Raising a 2-RDM bound without knowing the answer: 8 electrons in 7 orbitals of acrylonitrile with its C1–C2 bond stretched to 2.80 Å

Acrylonitrile (C₃H₃N, SMILES C=CC#N, with its heavy atoms numbered from the left), with its C1–C2 bond stretched from 1.33 to 2.80 Å. Bond lengths in Å: C3–N 1.15. We keep 8 electrons in 7 atom-centred combinations of RHF/cc-pVDZ orbitals, and freeze the other 20. They are 1 = sp(N), 2 = sp(C1→C2), 3 = sp(C2→C1), 4 = p(C3), 5 = p(N), 6 = p(C1), 7 = p(C2).

H = Σ h_pq E_pq + ½ Σ (pq|rs)(E_pq E_rs − δ_qr E_ps), where E_pq = a_p†a_q + b_p†b_q, and a and b annihilate up and down electrons. Our bounds are for this finite model, defined by these rounded integrals, with h_pq = h_qp, (pq|rs) = (qp|rs) = (rs|pq) and all others zero. Repulsion integrals under 2 were replaced by their mean field. All energies are in millihartree.
h11 = −2896, h22 = −1886, h33 = −2286, h44 = −2328, h55 = −2719, h66 = −1683, h77 = −2146, h12 = 4, h13 = −8, h23 = −45, h45 = −164, h46 = 7, h47 = −100, h56 = −18, h57 = 2, h67 = 13
(11|11) = 766, (11|22) = 118, (11|33) = 175, (11|44) = 326, (11|55) = 659, (11|66) = 106, (11|77) = 176, (22|22) = 592, (22|33) = 267, (22|44) = 162, (22|55) = 127, (22|66) = 502, (22|77) = 218, (33|33) = 608, (33|44) = 293, (33|55) = 193, (33|66) = 219, (33|77) = 515, (44|44) = 649, (44|55) = 386, (44|66) = 139, (44|77) = 317, (55|55) = 744, (55|66) = 113, (55|77) = 197, (66|66) = 551, (66|77) = 186, (77|77) = 580
(13|13) = 2, (14|14) = 5, (15|15) = 91, (23|23) = 7, (26|26) = 36, (34|34) = 2, (37|37) = 47, (45|45) = 7, (47|47) = 5, (67|67) = 2
(11|23) = −4, (11|45) = −20, (11|46) = −4, (11|47) = −8, (11|56) = 7, (11|57) = 8, (22|23) = −15, (22|45) = −2, (22|56) = 5, (22|67) = −12, (33|23) = −12, (33|45) = −7, (33|46) = 2, (33|47) = −8, (33|57) = 7, (33|67) = −12, (44|23) = −4, (44|45) = −6, (44|46) = −2, (44|47) = −11, (44|67) = −3, (55|23) = −5, (55|45) = −9, (55|46) = −4, (55|47) = −11, (55|56) = 7, (55|57) = 9, (66|23) = −15, (66|56) = 6, (66|67) = −14, (77|23) = −13, (77|45) = −8, (77|46) = 3, (77|47) = −5, (77|56) = −2, (77|57) = 9, (77|67) = −15
(14|15) = −12, (15|16) = 2, (15|17) = 2, (23|67) = 3, (26|37) = 4, (34|37) = −3

We want a good lower bound on the energy E of the lowest singlet, and will compare with a trial state only at the end. The variational 2-RDM (two-electron reduced density matrix) lower bound, or bootstrap, is a semidefinite program. Its unknowns are the one- and two-body moments (expectation values), and it minimizes ⟨H⟩ under conditions that the true state meets. The moments that it finds, the minimizer, need not be those of any state. They can be taken real, and averaged over spin rotations and the changes of orbitals' signs that leave H unchanged. We start with the sum rules ⟨N⟩ = 8, ⟨E_pq N⟩ = 8⟨E_pq⟩ and ⟨S²⟩ = 0, and with ⟨O†O⟩ ≥ 0 for every O that removes two electrons (the P condition), adds two (Q) or moves one (G). At each step we try further conditions, going on to larger ones, up to a limit, if none gains much. We shortlist them by their results, and from that list keep the cheapest that gains at least nine tenths as much as the best.

For orbital 1, say, α1 = a1†a1, β1 = b1†b1, α1′ = 1 − α1, n1 = E11, q1 = n1 − 1, S1 is its spin, and z1 and s1 project on zero and single occupation. Numbers are computed in floating point unless they are called proved. Proved bounds are rounded outwards. Unproved energies and gains can be off by 1 in their last digit, as we round them so that they add up. Working uses the printed numbers, an expectation value given without working uses the unrounded moments, and a 0 may be a small number rounded.

Step 1. P, Q and G give −11746.406. We show a few of the moments, rounded, in units of 10⁻⁴.
moment | meaning | minimizer
q3 | excess electrons in sp(C2→C1) | 958
q2 | excess electrons in sp(C1→C2) | −779
q5 | excess electrons in p(N) | 505
q4q5 | excess electrons in p(C3) times excess electrons in p(N) | −2723
q2q3 | excess electrons in sp(C1→C2) times excess electrons in sp(C2→C1) | −2005
q4q7 | excess electrons in p(C3) times excess electrons in p(C2) | −787
S2·S3 | spin correlation of sp(C1→C2) and sp(C2→C1) | −5554
S6·S7 | spin correlation of p(C1) and p(C2) | −5354
S4·S5 | spin correlation of p(C3) and p(N) | −4281
E54 | an electron from p(C3) to p(N) | 8463
E32 | an electron from sp(C1→C2) to sp(C2→C1) | 7161
E23E76 | electrons from sp(C2→C1) to sp(C1→C2) and from p(C1) to p(C2) | 4330

Erdahl's T1 condition is ⟨O†O + OO†⟩ ≥ 0 for any sum O of products of three annihilators. The three-body terms cancel. T2 is like T1, but for products of a creator followed by two annihilators. The negative eigenvalues of the whole T1 matrix, over spin orbitals, add up to −4560 in those units, with most weight on products of the orbitals 236 (12%), 237 (8%), 457 (7%) and 234 (5%). Those of T2 add up to −20589, led by 6†23 (4%), 7†23 (4%), 3†23 (3%) and 2†23 (3%).

To find the numbered tests, we scan thousands of simple inequalities at the minimizer, and pick a few that it breaks, favouring short ones with a large estimated gain.

(1) X = α2 + α3 + α6 − 1 takes integer values, so X(X − 1) ≥ 0.
⟨½X(X − 1)⟩ = ⟨1 − α2 − α3 − α6 + α2α3 + α2α6 + α3α6⟩ = 10000 − 4611 − 5479 − 4883 + 192 + 2665 + 2048 = −68, which is impossible.

(2) W = 8 S2·S3 + 5 S3·S6 vanishes unless sp(C2→C1) has an unpaired electron. If only orbital 2 has one too, W ≥ −6, and if only 6 has, W ≥ −15/4. If both have, W is 13/4 in the quartet and −27/4 or ¼ in the doublets. So W ≥ −(27/4) s3.
⟨(27/4) s3 + 8 S2·S3 + 5 S3·S6⟩ = (27/4)(7996) + 8(−5554) + 5(−2136) = −1139, which is impossible.

Braces limit O to some orbitals. Three sets in braces give the orbitals for each of O's three factors. Doublet or quartet limits O to that spin. We can ask that a few orbitals have a positive reduced density matrix, with only the electron numbers and spins that the other orbitals can complete. Its higher moments are new unknowns, shared with any other condition on those orbitals.
A condition's cost is its number of Lagrange multipliers: one for an equation or inequality, and r(r + 1)/2 for each spin block with r rows, which makes 3724 for P, Q and G. Its least eigenvalue is that of its matrix at the current minimizer, in the moments' units, with a row for each distinct product of operators. Its gain is the rise in the bound when we add it and solve again. A density matrix has a row for each allowed state. Higher moments are chosen to make the least eigenvalue as large as possible, even where kept conditions share them.
To search for good orbitals for a type of condition, we estimate the gains of many choices, solve with up to three of the most promising, and list the best. Other candidates may just take the orbitals of a numbered test. In all we solve with 14 conditions, and list 6.
condition | cost | least eigenvalue | gain
(2) alone | 1 | – | 0.319
(1) for every choice of orbitals | 35 | – | 0.753
quartet T2 on {4,5,7} | 45 | −104 | 1.409
T2 on {4,5,6,7}†{3}{2,3} | 88 | −158 | 0.717
density matrix of {2,3,6} | 105 | −15 | 2.361
T1 on {2,3,6,7} | 220 | −149 | 2.566
We keep the density matrix of {2,3,6}, and the bound rises to −11744.045.

Step 2. From here on we mostly pick moments that have changed a lot, or that a test below depends on.
moment | meaning | last minimizer | minimizer
q3 | excess electrons in sp(C2→C1) | 958 | 714
q2q7 | excess electrons in sp(C1→C2) times excess electrons in p(C2) | 525 | 427
S1·S7 | spin correlation of sp(N) and p(C2) | 4 | 8
S2·S7 | spin correlation of sp(C1→C2) and p(C2) | −1855 | −2315
E54 | an electron from p(C3) to p(N) | 8463 | 8486

The negative eigenvalues of T1 add up to −4689, led by 236 (7%), 245 (6%), 457 (6%) and 237 (6%). Those of T2 add up to −20837, led by 2†23 (2%), 7†23 (2%), 2†27 (2%) and 2†45 (2%).

(3) This tests the amplitude for moving an electron from p(C1) to p(C2) with the T1 operators u = a2a3a7 and v = a2a3a6, writing (u,v) for ⟨u†v + vu†⟩.
(u,u) = ⟨α2α3α7 + α2′α3′α7′⟩ = ⟨1 − α2 − α3 − α7 + α2α3 + α2α7 + α3α7⟩ = 10000 − 4650 − 5357 − 4934 + 237 + 1627 + 3032 = −45, which is already impossible
(v,v) = ⟨α2α3α6 + α2′α3′α6′⟩ = ⟨1 − α2 − α3 − α6 + α2α3 + α2α6 + α3α6⟩ = 10000 − 4650 − 5357 − 4930 + 237 + 2758 + 1942 = 0
(u,v) = ⟨−a7†a6 + a7†a6α2 + a7†a6α3⟩ = −1648 + 870 + 823 = 45
For O = 2u − v, (O,O) = 4(−45) + 0 − 4(45) = −360, which is impossible.

(4) The spin of p(C2) can couple to sp(N) only while that holds one electron, and S1·S7 is −¾ in a singlet and ¼ in a triplet. So S1·S7 ≤ ¼ s1.
⟨¼ s1 − S1·S7⟩ = ¼(10) − 8 = −5.5, which is impossible.

(5) X = α2 + α3 + α7 − 1 takes integer values, so X(X − 1) ≥ 0.
⟨½X(X − 1)⟩ = ⟨1 − α2 − α3 − α7 + α2α3 + α2α7 + α3α7⟩ = 10000 − 4650 − 5357 − 4934 + 237 + 1627 + 3032 = −45, which is impossible.

We solve with 16 conditions, and list 10.
condition | cost | least eigenvalue | gain
(4) alone | 1 | – | 0.012
(3) with any coefficients | 3 | −73 | 0.412
T1 on {2}{3}{6,7} | 13 | −73 | 0.412
density matrix of {1,7} | 15 | −2.6 | 0.012
(5) for every choice of orbitals | 35 | – | 0.154
T2 on {4,5,6,7}†{2,3}{2,3} | 146 | −152 | 0.739
T1 on {2,3,6,7} | 220 | −73 | 0.631
T1 on {4,5,6,7} | 220 | −88 | 1.090
quartet T2 on {4,5,6,7} | 300 | −106 | 1.502
density matrices of {2,3,7}, {4,5,6} and {4,5,7} | 315 | −6.8 | 1.875
We keep the density matrices of {2,3,7}, {4,5,6} and {4,5,7}, and the bound rises to −11742.170.

Step 3. The unit is now 10⁻⁵.
moment | meaning | last minimizer | minimizer
S2·S5 | spin correlation of sp(C1→C2) and p(N) | −3553 | −4902
S2·S6 | spin correlation of sp(C1→C2) and p(C1) | 15757 | 16172
S3·S6 | spin correlation of sp(C2→C1) and p(C1) | −22613 | −23538
S5·S6 | spin correlation of p(N) and p(C1) | −18471 | −17029
E54 | an electron from p(C3) to p(N) | 84863 | 85332

The negative eigenvalues of T1 add up to −31990, led by 236 (7%), 267 (7%), 237 (6%) and 345 (6%). Those of T2 add up to −137038, led by 2†23 (2%), 6†27 (2%), 7†23 (2%) and 6†23 (2%).

(6) X = β1′ + α2 + α3 + α6 − α1′ − 1 takes integer values, so X(X − 1) ≥ 0.
⟨½X(X − 1)⟩ = ⟨1 + 2 α1′ − β1′ − α2 − α3 − α6 − α1′β1′ − α1′α2 + β1′α2 − α1′α3 + β1′α3 − α1′α6 + β1′α6 + α2α3 + α2α6 + α3α6⟩ = 100000 + 2(250) − 250 − 46461 − 53596 − 49437 − 201 − 184 + 141 − 148 + 173 − 169 + 82 + 2599 + 27814 + 19080 = −57, which is impossible.

(7) This tests the amplitude for moving two electrons from sp(C1→C2) and p(C1) to sp(C2→C1) and p(C2) with the T1 operators u = a2a3b6, v = b2a3a6, w = a3b3a7 and x = a2b2a5.
(u,u) = ⟨α2α3β6 + α2′α3′β6′⟩ = ⟨1 − α2 − α3 − β6 + α2α3 + α2β6 + α3β6⟩ = 4911
(v,v) = ⟨β2α3α6 + β2′α3′α6′⟩ = ⟨1 − β2 − α3 − α6 + β2α3 + β2α6 + α3α6⟩ = 24658
(w,w) = ⟨α3β3α7 + α3′β3′α7′⟩ = ⟨1 − α3 − β3 − α7 + α3β3 + α3α7 + β3α7⟩ = 7569
(x,x) = ⟨α2β2α5 + α2′β2′α5′⟩ = ⟨1 − α2 − β2 − α5 + α2β2 + α2α5 + β2α5⟩ = 8795
(u,v) = ⟨−a2†b6†b2a6⟩ = 10781
(u,w) = ⟨a7†b3†b6a2⟩ = 1155
(u,x) = ⟨−a3†b6†b2a5⟩ = 1211
(v,w) = ⟨−a7†b3†b2a6⟩ = −1795
(v,x) = ⟨−a3†a6†a5a2⟩ = 4315
(w,x) = 0
For O = 16u − 7v − 4w + x, (O,O) = 256(4911) + 49(24658) + 16(7569) + 8795 − 224(10781) − 128(1155) + 32(1211) + 56(−1795) − 14(4315) − 8(0) = −89605, which is impossible.

Occupation probabilities are only the diagonal of a density matrix: each pattern of up and down electrons on the orbitals gets a nonnegative probability. The stability condition is ⟨[O†, [H, O]]⟩ ≥ 0 for every combination O of the E_pq, which keeps N and S and so can't lower the energy.
We solve with 16 conditions, and list 10.
condition | cost | least eigenvalue | gain
(7) alone | 1 | – | 0.158
(6) alone | 1 | – | 0.026
occupation probabilities of {1,2,6} | 36 | −2.4 | 0.004
T1 on {2,3}{2,3}{5,6,7} | 84 | −617 | 0.600
T2 on {4,5,6,7}†{2,3}{2,3} | 146 | −1055 | 0.434
quartet T2 on {4,5,6,7} | 300 | −671 | 0.366
density matrices of {1,2,6}, {1,2,7}, {1,3,6} and {1,3,7} | 420 | −7.9 | 0.048
density matrix of {2,3,6,7} | 902 | −32 | 3.693
density matrix of {1,2,3,6} | 902 | −4.1 | 0.159
stability condition | 1225 | – | 0.000
We keep the density matrix of {2,3,6,7}, and the bound rises to −11738.477.

Step 4. The unit is now 10⁻⁴.
moment | meaning | last minimizer | minimizer
S2·S4 | spin correlation of sp(C1→C2) and p(C3) | 390 | 191
S3·S4 | spin correlation of sp(C2→C1) and p(C3) | −275 | −62
S3·S5 | spin correlation of sp(C2→C1) and p(N) | 371 | 170
E32 | an electron from sp(C1→C2) to sp(C2→C1) | 7092 | 7150
E54 | an electron from p(C3) to p(N) | 8533 | 8563

The negative eigenvalues of T1 add up to −3702, led by 345 (7%), 267 (5%), 245 (5%) and 237 (5%). Those of T2 add up to −14992, led by 2†45 (2%), 2†35 (2%), 3†27 (2%) and 2†23 (2%).

T2′ extends T2 by letting each of its two squares add its own single annihilators, on any of the same orbitals, to O.
We solve with 25 conditions, and list 12.
condition | cost | least eigenvalue | gain
occupation probabilities of {1,2,3} | 36 | −0.03 | 0.000
T1 on {2,3}{2,3}{5,6,7} | 84 | −51 | 0.018
T1 on {4,5,6,7} | 220 | −50 | 0.159
quartet T2 on {4,5,6,7} | 300 | −50 | 0.115
density matrices of {1,2,3}, {1,2,5}, {1,2,7} and {1,3,7} | 420 | −0.52 | 0.098
T2 on {2,3}†{4,5,6,7}{4,5,6,7} | 606 | −221 | 0.462
density matrix of {3,4,5,7} | 902 | −1.5 | 1.170
T1 on {3,5,6,7}{4,5,6,7}{2,3,4,5,7} | 2226 | −205 | 0.743
T1 on {2,3,4,5,6,7} | 2695 | −210 | 0.889
T2′ on {3,4,5,7} | 2928 | −57 | 0.535
T2′ on {3,4,5,6,7}†{2,3,6}{2,3,6,7} | 4293 | −180 | 0.455
all of T1 | 6958 | −214 | 1.278
The last addition has cut the gain of T1 on {2,3}{2,3}{5,6,7} from 0.600 to 0.018. We keep the density matrix of {3,4,5,7}, and the bound rises to −11737.307.

Step 5.
moment | meaning | last minimizer | minimizer
z1 | sp(N) empty | 22 | 23
S1·S3 | spin correlation of sp(N) and sp(C2→C1) | −1 | −22
S2·S5 | spin correlation of sp(C1→C2) and p(N) | −358 | −587
S3·S5 | spin correlation of sp(C2→C1) and p(N) | 170 | 396
E54 | an electron from p(C3) to p(N) | 8563 | 8579

The negative eigenvalues of T1 add up to −2325, led by 345 (5%), 236 (5%), 237 (4%) and 457 (4%). Those of T2 add up to −10480, led by 6†45 (2%), 6†23 (2%), 2†45 (2%) and 3†27 (2%).

(8) W = 2 S1·S3 + S1·S4 vanishes unless sp(N) has an unpaired electron. If only orbital 3 has one too, W ≥ −3/2, and if only 4 has, W ≥ −¾. If both have, W is ¾ in the quartet and −¾ ± ½√3 in the doublets. So, rounding down, W ≥ −(13/8) s1.
⟨(13/8) s1 + 2 S1·S3 + S1·S4⟩ = (13/8)(14) + 2(−22) + 0 = −21.25, which is impossible.

Three-positivity is ⟨O†O⟩ ≥ 0 for every O with terms of degree one and three, with the three-body moments as new unknowns.
We solve with 11 conditions, and list 9.
condition | cost | least eigenvalue | gain
(8) alone | 1 | – | 0.016
(8) for every choice of orbitals | 210 | – | 0.018
density matrices of {1,2,3}, {1,3,5}, {1,3,6} and {1,3,7} | 420 | −1.2 | 0.120
density matrix of {1,2,3,7} | 902 | −0.37 | 0.164
stability condition | 1225 | – | 0.000
three-positivity on {1,2,3,7} | 5732 | −9.6 | 0.080
all of T1 | 6958 | −123 | 0.693
quartet T2 | 10878 | −139 | 0.316
T2′ on {2,3,4,5,6,7}†{2,3,5,7}{1,2,3,4,5,6,7} | 38271 | −264 | 1.128
We keep T2′ on {2,3,4,5,6,7}†{2,3,5,7}{1,2,3,4,5,6,7}, and the bound rises to −11736.179.

We stop here, as the conditions have grown too costly.

How much is still missing? The bound has risen by 10.227, while the sum of T2's negative eigenvalues, in units of 10⁻⁴, has gone from −20589 to −307. But that sum can't see what T2 itself misses, so a small one doesn't mean a small gap. To know, we need an upper bound.
A configuration lists the number of electrons in each orbital. The upper bound comes from a trial state, here the lowest singlet eigenvector, at −11735.247. Its main configurations, with their weights rounded down, are 2111111 48.2%, 2110211 12.6%, 2112011 10.1%, 2021111 7.0%, 2112110 3.3%, 2201111 3.2%. So the gap was 11.159 and is now 0.932, with 92% of it closed.

These five additions cost 40495. Leaving out each addition in turn would lose 0.000, 0.002, 0.843, 0.062 and 1.128. So the density matrix of {2,3,6} could now be dropped. For comparison, P, Q and G would leave 4.254 with all of T1 at a cost of 6958, or 1.445 with all of T2′ at a cost of 74781.

For the conditions that we kept, the Lagrange multipliers write H as a constant plus terms with nonnegative expectation values (a sum-of-squares certificate, too long to print). Rounding them and the trial state, checking in exact arithmetic and rounding the result outwards proves −11736.180 ≤ E ≤ −11735.247.
Evaluating the certificate in the trial state shows where the remaining gap is, rounded so as to add up: 0.074 in P, 0.052 in Q, 0.156 in G, 0.012 in the density matrices of {2,3,7}, {4,5,6} and {4,5,7}, 0.157 in the density matrix of {2,3,6,7}, 0.079 in the density matrix of {3,4,5,7} and 0.402 in T2′ on {2,3,4,5,6,7}†{2,3,5,7}{1,2,3,4,5,6,7}. The other condition has under 0.001.